O(8) quantum rotors on the stacked triangular lattice

Each site of the infinite stacked triangular lattice (triangular layers directly above one another) has a unit vector n with 8 components, whose squared angular momentum L² has levels l(l + 6). A site has 6 in-plane bonds and 2 interlayer bonds.
H = ½ Σ L_i² − 2 Σ_in-plane n_i·n_j − Σ_interlayer n_i·n_j.
Bound the ground-state energy per site, e.

Bounds are rounded outwards (lower ones down, upper ones up). Gaps come from the printed bounds.

Write the coupling as −7n·γn, where the matrix γ has 1/7 on in-plane bonds and 1/14 on interlayer bonds. Then −1 ≤ γ ≤ 1, and dropping L² gives e ≥ −7. Next give each bond the share |γ_ij| of its ends' kinetic energy. Its ground state is rotation invariant, and there it is |γ_ij| times the pendulum L² − 14 cos θ, with cos θ = n_i·n_j, which is tridiagonal on the zonal harmonics C_l, since cos θ C_l = ((l + 6)C_(l+1) + l C_(l−1))/(2l + 6). Its off-diagonal entries are negative, so putting any positive numbers in place of the C_l bounds it by the least ratio of a row's value to its C_l. Successive ratios C_l/C_(l−1) = 0.217, 0.159, 0.122, 0.122, 1, 1, … give at least −3.038. The shares add up to ½ per site, so e ≥ −1.519.

Completing a square gives L_i² ≥ div F_i − F_i² for any tangent field F_i. For a matrix B = b(γ), let F_i be the part of (Bn)_i tangent to the sphere, and s = n_i·(Bn)_i. Then L_i² ≥ 7(B_ii − s) + s² − (Bn)_i², and s² − 7s ≥ −49/4. What is left of H is a quadratic form in unit vectors, which its extreme eigenvalue bounds, so
e ≥ (7/2) tr b − 49/8 − ½ max(b² + 14γ),
with the trace taken per site and the maximum over −1 ≤ γ ≤ 1. Closed walks, with steps u = 1/7 and v = 1/14, give tr γ² = 6u² + 2v² = 13/98, tr γ³ = 12u³ = 12/343, tr γ⁴ = 90u⁴ + 72u²v² + 6v⁴ = 867/19208, tr γ⁵ = 360u⁵ + 240u³v² = 60/2401 and tr γ⁶ = 2040u⁶ + 2700u⁴v² + 540u²v⁴ + 20v⁶ ≈ 0.0234, while tr γ = 0.
b = 4.16 − 1.68γ has tr b = 4.16 and b² + 14γ = 17.3056 + 0.0224γ + 2.8224γ² ≤ 20.151, so e ≥ −1.641.
b = 4.02 − 1.84γ − 0.69γ² has tr b ≈ 3.92847 and b² + 14γ = 16.1604 − 0.7936γ − 2.162γ² + 2.5392γ³ + 0.4761γ⁴ ≤ 16.223, so e ≥ −0.487.
b = 3.97 − 1.79γ − 0.58γ² − 0.27γ³ has tr b ≈ 3.88362 and b² + 14γ = 15.7609 − 0.2126γ − 1.4011γ² − 0.0674γ³ + 1.303γ⁴ + 0.3132γ⁵ + 0.0729γ⁶ ≤ 15.77, so e ≥ −0.418.
The spherical model's b = √(14.556 − 14γ) has tr b ≥ 3.7371 by Gauss quadrature, so e ≥ −0.324.

From above, independent rotors with |ψ|² = exp(κ cos θ) have ⟨cos θ⟩ = m(κ) = I₄(κ)/I₃(κ) and energy (7/8)κm − 7m². No κ that was tried goes below 0. Let h = 14γn. The Jastrow state |ψ|² = exp(½β Σ n·h) has, by parts, the energy ((7/8)β − ½)⟨n·h⟩. Take β = 0.25. Given the neighbours, n·h has the mean |h|m(β|h|). As m(x)/x falls, |h| ≤ 14, and ⟨h²⟩ ≥ 26 by Griffiths' inequality, ⟨n·h⟩ ≥ (13/7)m(3.5) ≥ 0.7128, and e ≤ −0.200. Let |ψ|² be the distribution of the directions of Gaussian vectors, each component with covariance R = (14 + 2.6 − 14γ)^(−1/2). Their correlation ρ ≥ 0.08636 and 0.03903 across bonds gives ⟨n_i·n_j⟩ = (1225π/4096)ρ ₂F₁(½, ½; 5; ρ²) ≥ 0.08117 and 0.03667. The kinetic energy is ⅛ of the Fisher information under rotations, which forgetting the lengths can't raise. So it is at most 7(R_ii (R⁻¹)_ii − 1) ≤ 0.2852, and e ≤ 0.2852 − 6 × 0.08117 − 0.03667 ≤ −0.238.

The table collects the lower bounds, by the degree of b. Gaps to −0.238 are relative to the best trial state's |e|, 0.238.
method | e ≥ | gap | seconds
single bonds | −1.519 | 538% | –
degree 1 | −1.641 | 589% | 0.005
degree 2 | −0.487 | 105% | 0.007
degree 3 | −0.418 | 76% | 0.01
degree 5 | −0.340 | 43% | 0.02
degree 8 | −0.325 | 37% | 0.07
square root | −0.324 | 36% | 0.2
So −0.324 ≤ e ≤ −0.238. Second-order perturbation theory gives −(3 × 4 + 1)/56 ≈ −0.232, above a trial state. Spin waves give −7 + 7/2 × 3.656 ≈ 5.80, above a trial state.

With the coupling scaled, and the better lower bound's gap relative to the size of the upper bound:
factor | e ≥ (bonds) | e ≥ (square root) | e ≤ | state | gap
1/8 | −0.02731 | −0.00424 | −0.00361 | Jastrow | 17%
1/4 | −0.10816 | −0.01726 | −0.01433 | Jastrow | 20%
1/2 | −0.4203 | −0.0722 | −0.0554 | Jastrow | 30%
2 | −4.85 | −2.03 | −1.41 | Gaussian | 44%
4 | −13.52 | −8.54 | −7.61 | product | 12%
16 | −79.11 | −66.94 | −65.35 | product | 2.4%